Thermal correlation of the spin-½ Heisenberg antiferromagnet on the square-kagome lattice at T = 16

The infinite square-kagome lattice has sites A to F in each cell (x,y). The bonds are A–B, A–C, A–D, A–F(0,−1), B–C(1,0), B–E, B–F(0,−1), C–D, C–E(−1,0), D–E, D–F, E–F and their translates, where a bare letter means cell 0. Each site has Pauli matrices σ = (X, Y, Z), and H is the sum of σᵢ·σⱼ over bonds. Bound ⟨Z₁Z₂⟩, where spin 1 is on A and spin 2 is on B, in any equilibrium state at temperature T = 16 that has all of H's symmetries.

Bounds are rounded outwards (lower ones down, upper ones up), unless marked "about". Gaps come from the printed numbers.

In equilibrium no local operator a can lower the free energy, which gives the energy–entropy balance ⟨a†[H,a]⟩/T ≥ ⟨a†a⟩ ln(⟨a†a⟩/⟨aa†⟩). The right side is convex, and so at least its tangent (1 + t)⟨a†a⟩ − c⟨aa†⟩ whenever c ≥ eᵗ.

Number the nearby sites 3 = C, 4 = D, 5 = F(0,−1), 6 = C(1,0), 7 = E. Then [H, Z₁] = −2iY₁X₂ + 2iX₁Y₂ − 2iY₁X₃ + 2iX₁Y₃ − 2iY₁X₄ + 2iX₁Y₄ − 2iY₁X₅ + 2iX₁Y₅, and so on. Symmetry, with complex conjugation, reduces the averages needed below to m₁ = ⟨Z₁Z₂⟩, m₂ = ⟨Z₁Z₃⟩, m₃ = ⟨Z₂Z₃⟩ and m₄ = ⟨Z₂Z₄⟩. Each inequality is scaled to whole numbers.

For a lower bound:
a = X₂ − X₁ − iY₁Z₂ + iZ₁Y₂ has ⟨a†a⟩ = 4 − 12m₁, ⟨aa†⟩ = 4 + 4m₁ and ⟨a†[H,a]⟩ = 16 − 72m₁ − 24m₂ + 24m₃ + 24m₄, and with t = 1/2, c = 5/3 gives 10 + 121m₁ − 9m₂ + 9m₃ + 9m₄ ≥ 0.
The positive operator (1 − X₂X₄)(1 − Y₂Y₄) gives 1 − 3m₄ ≥ 0.
The positive operator (1 − X₂X₃)(1 − Y₂Y₃) gives 1 − 3m₃ ≥ 0.
The positive operator (1 + X₂X₅)(1 + X₁X₅) gives 1 + m₁ + 2m₂ ≥ 0.
Added with weights 1, 3, 3, 4, these make 20 + 125m₁ − m₂ ≥ 0. As no m exceeds 1 in size, m₁ ≥ −21/125, about −0.168.

For an upper bound:
a = X₁X₂ + Y₁Y₂ + Z₁Z₂ has ⟨a†a⟩ = 3 − 6m₁, ⟨aa†⟩ = 3 − 6m₁ and ⟨a†[H,a]⟩ = −24m₁ − 24m₂ + 24m₃ + 24m₄, and with t = 0, c = 1 gives −m₁ − m₂ + m₃ + m₄ ≥ 0.
a = X₂ − X₁ + iY₁Z₂ − iZ₁Y₂ has ⟨a†a⟩ = 4 + 4m₁, ⟨aa†⟩ = 4 − 12m₁ and ⟨a†[H,a]⟩ = −16 − 40m₁ − 56m₂ − 8m₃ − 8m₄, and with t = 1/4, c = 9/7 gives −12 − 321m₁ − 49m₂ − 7m₃ − 7m₄ ≥ 0.
The positive operator (1 + X₂X₅)(1 + X₁X₅) gives 1 + m₁ + 2m₂ ≥ 0.
Added with weights 6, 1, 26, these make 14 − 301m₁ − 3m₂ − m₃ − m₄ ≥ 0. As no m exceeds 1 in size, m₁ ≤ 19/301, about 0.063.

Imposing this for every a on k connected sites, at 12 equally spaced t up to ±0.55, with stationarity and positive density matrices on k + 1 sites, is a semidefinite program. Gaps are relative to the size of a 14-site cluster's uncertified −0.061.
k | shapes of k sites | unknown averages | m₁ ≥ | m₁ ≤ | gap | time
1 | 2 | 2 | −1.000 | 0.334 | 2187% | 0.09 s
2 | 2 | 7 | −0.137 | −0.026 | 182% | 0.1 s
3 | 6 | 51 | −0.084 | −0.044 | 66% | 2 s

At k = 3, the range is [−0.667, 0.334] without the balance inequalities, [−0.121, −0.041] with only the negative t, [−0.084, −0.039] with only the positive t, and [−0.084, −0.044] with four t up to ±0.45. Leaving out stationarity changes neither end by as much as 0.001. At other temperatures, with the t spaced to suit, it is [−0.017, −0.014] at T = 64, [−0.036, −0.026] at T = 32, [−0.209, −0.049] at T = 8 and [−0.427, 0.013] at T = 4.